Thermal magnetization of the spin-½ transverse-field Ising antiferromagnet on the branched chain at T = 8

The infinite branched chain has sites A, B and C in each cell (x). With a bare letter meaning cell 0, the bonds of type 1 are the translates of A–C and A–C(−1); those of type 2 are the translates of A–B. Each site has Pauli matrices X, Y, Z, and H is the sum of XᵢXⱼ over bonds of type 1, 2 XᵢXⱼ over bonds of type 2 and −Zᵢ over sites. Bound ⟨Z₁⟩, where spin 1 is on A, in any equilibrium state at temperature T = 8 that has all of H's symmetries.

Bounds are rounded outwards (lower ones down, upper ones up), unless marked "about". Gaps come from the printed numbers.

In equilibrium no local operator a can lower the free energy, which gives the energy–entropy balance ⟨a†[H,a]⟩/T ≥ ⟨a†a⟩ ln(⟨a†a⟩/⟨aa†⟩). The right side is convex, and so at least its tangent (1 + t)⟨a†a⟩ − c⟨aa†⟩ whenever c ≥ eᵗ.

Number the nearby sites 2 = B, 3 = C, 4 = C(−1). Then [H, X₁] = −2iY₁ and [H, Z₁] = −2iY₁X₃ − 2iY₁X₄ − 4iY₁X₂, and so on. Symmetry, with complex conjugation, reduces the averages needed below to m₁ = ⟨Z₁⟩, m₂ = ⟨X₁X₂⟩, m₃ = ⟨X₁X₃⟩, m₄ = ⟨Z₂⟩, m₅ = ⟨Y₁Y₂⟩ and m₆ = ⟨Z₁X₂X₃⟩. Each inequality is scaled to whole numbers.

For a lower bound:
a = X₁ has ⟨a†a⟩ = 1, ⟨aa†⟩ = 1 and ⟨a†[H,a]⟩ = 2m₁, and with t = 0, c = 1 gives m₁ ≥ 0.
So m₁ ≥ 0.

For an upper bound:
a = X₁ − iY₁ has ⟨a†a⟩ = 2 + 2m₁, ⟨aa†⟩ = 2 − 2m₁ and ⟨a†[H,a]⟩ = 4 + 4m₁ − 4m₂ − 4m₃, and with t = 1/2, c = 5/3 gives 5 − 35m₁ − 3m₂ − 3m₃ ≥ 0.
a = −iY₂ + X₁Z₂ − iY₁Z₂ has ⟨a†a⟩ = 3 + 2m₁ − 2m₂, ⟨aa†⟩ = 3 − 2m₁ + 2m₂ and ⟨a†[H,a]⟩ = 12 + 8m₁ − 10m₂ − 4m₃ + 2m₄ − 2m₅ − 4m₆, and with t = 1, c = 11/4 gives 15 − 34m₁ + 33m₂ − 2m₃ + m₄ − m₅ − 2m₆ ≥ 0.
Added with weights 10, 1, these make 65 − 384m₁ + 3m₂ − 32m₃ + m₄ − m₅ − 2m₆ ≥ 0. As no m exceeds 1 in size, m₁ ≤ 13/48, about 0.271.

Imposing this for every a on k connected sites, at 12 equally spaced t up to ±0.6875, with stationarity and positive density matrices on k + 1 sites, is a semidefinite program. Gaps are relative to a 14-site cluster's uncertified 0.12.
k | shapes of k sites | unknown averages | m₁ ≥ | m₁ ≤ | gap | time
1 | 3 | 9 | 0.062 | 0.221 | 133% | 0.3 s
2 | 2 | 35 | 0.100 | 0.148 | 40% | 0.2 s
3 | 3 | 131 | 0.111 | 0.131 | 17% | 2 s

At k = 3, the range is [−0.821, 0.821] without the balance inequalities, [0.111, 0.167] with only the negative t, [0.095, 0.132] with only the positive t, and [0.111, 0.131] with four t up to ±0.5625. Leaving out stationarity gives [0.103, 0.138]. At other temperatures, with the t spaced to suit, it is [0.030, 0.032] at T = 32, [0.059, 0.065] at T = 16, [0.189, 0.255] at T = 4 and [0.254, 0.414] at T = 2.